A strict-correlation bound on the ground state of four electrons hopping on 10 sites of a triangular lattice

A finite lattice model has four spin-polarized electrons, at most one per site. Along two unit vectors at 60°, the sites are A (1,0), B (2,0), C (0,1), D (1,1), E (2,1), F (3,1), G (0,2), H (1,2), J (2,2), K (0,3):

   A B
  C D E F
   G H J
    K

The Coulomb pair energy 100/r is rounded to w = 100, 58, 50, 38, 33 at squared distances r² = 1, 3, 4, 7, 9. A trap 10r² around D gives the rounded site energies v = A 10, B 10, C 10, D 0, E 10, F 40, G 10, H 10, J 30, K 30. With n_i counting the particles on site i, the Hamiltonian is Ĥ = T + Σ v_i n_i + W, where W is the total repulsion and T hops with amplitude −t = −30 along the bonds AB, AC, AD, BD, BE, CD, CG, DE, DG, DH, EF, EH, EJ, FJ, GH, GK, HJ, HK. E₀ is its lowest eigenvalue.

Bounds are rounded outwards (lower ones down, upper ones up). Gaps come from the printed numbers.

The pair energies are
    B   C   D   E   F   G   H   J   K
A 100 100 100  58  38  58  50  38  38
B      58 100 100  58  50  58  50  38
C         100  50  33 100  58  38  50
D             100  50 100 100  58  58
E                 100  58 100 100  50
F                      38  58 100  38
G                         100  50 100
H                             100 100
J                                  58

Upper bounds. Without hopping, the best configuration (list of occupied sites) is BCFK, with repulsion 58 + 58 + 38 + 33 + 50 + 38 = 275 and site energy 90, so E₀ ≤ 365. A trial vector from diagonalizing 210 states gives E₀ ≤ 193.94, with ⟨n⟩ = A 0.30, B 0.64, C 0.69, D 0.18, E 0.24, F 0.48, G 0.29, H 0.25, J 0.35, K 0.57 (rounding makes them total 3.99). Gaps are relative to the 171.06 that hopping gains.

Lower bounds. For any potential u, Ĥ = (T + Σ (v_i + u_i) n_i) + (W − Σ u_i n_i). The first part describes free fermions, and is at least the sum of its lowest filled levels, which are rounded down here. The second is classical, and is at least its minimum over the 210 configurations.
1. Take u = 0. The filled levels sum to −110.93 − 43.72 − 33.53 + 10.60 = −177.58. The classical minimum is 275, at BCFK. So E₀ ≥ 97.42 (gap 56%).
2. Take u = −v, which leaves bare hopping. The filled levels sum to −120.36 − 61.51 − 48.55 − 8.42 = −238.84. The classical minimum is 275 + 90 = 365, at BCFK. So E₀ ≥ 126.16 (gap 40%).
3. Take the mean field of the trial occupations, Σ_{j≠i} w_ij ⟨n_j⟩, rounded and shifted: u = (62, 23, 13, 133, 102, 1, 83, 98, 40, 0). The filled levels sum to −40.16 − 0.16 + 6.42 + 26.73 = −7.17. The classical minimum is 362 − 287 = 75, at AEGJ. So E₀ ≥ 67.83 (gap 74%).
4. Maximize over u, which is Kohn–Sham theory with the strictly correlated functional, and round: u = (38, 48, 45, 102, 71, 0, 71, 65, 17, 17). The filled levels sum to −48.44 − 6.32 + 11.52 + 46.45 = 3.21. The classical minimum is 322 − 157 = 165, at ADFK (tied with AEGJ, AEGK, BCEK, BCFH, BCFK, BCGJ, BCJK and CDFK). So E₀ ≥ 168.21 (gap 15%).

Before u is rounded, mixtures of the free ground states and of the classical minima share one density, A 0.40, B 0.56, C 0.60, D 0.20, E 0.29, F 0.51, G 0.29, H 0.31, J 0.37, K 0.46 (uncertified; rounding makes them total 3.99). The determinant of the filled levels is itself a trial state, with energy at most 199.9. The gap of 25.73 has two sources: the trial vector lies 4.49 above step 4's sum of levels and 21.24 above its classical minimum. Eight of the vector's likeliest configurations are
configuration | repulsion W | Σu | W − Σu above its minimum | probability
BCFK | 58 + 58 + 38 + 33 + 50 + 38 = 275 | 110 | 0 | 0.096
BCJK | 58 + 50 + 38 + 38 + 50 + 58 = 292 | 127 | 0 | 0.086
BCFH | 58 + 58 + 58 + 33 + 58 + 58 = 323 | 158 | 0 | 0.052
BCEK | 58 + 100 + 38 + 50 + 50 + 50 = 346 | 181 | 0 | 0.040
BCFG | 58 + 58 + 50 + 33 + 100 + 38 = 337 | 164 | 8 | 0.034
BCGJ | 58 + 50 + 50 + 100 + 38 + 50 = 346 | 181 | 0 | 0.032
BCHJ | 58 + 58 + 50 + 58 + 38 + 100 = 362 | 175 | 22 | 0.028
ACFK | 100 + 38 + 38 + 33 + 50 + 38 = 297 | 100 | 32 | 0.026

Changing the hopping, with u optimized anew and each gap relative to that hopping's gain:
t | E₀ ≥, with u = 0 | E₀ ≥, best u | E₀ ≤ | gap
2 | 296.3 | 362.18 | 363.42 | 78%
5 | 281.2 | 348.91 | 355.52 | 70%
20 | 175.5 | 244.64 | 267.01 | 23%
30 | 97.4 | 168.21 | 193.94 | 15%
50 | −60.6 | 12.17 | 40.81 | 8.8%
200 | −1253.4 | −1177.54 | −1145.20 | 2.1%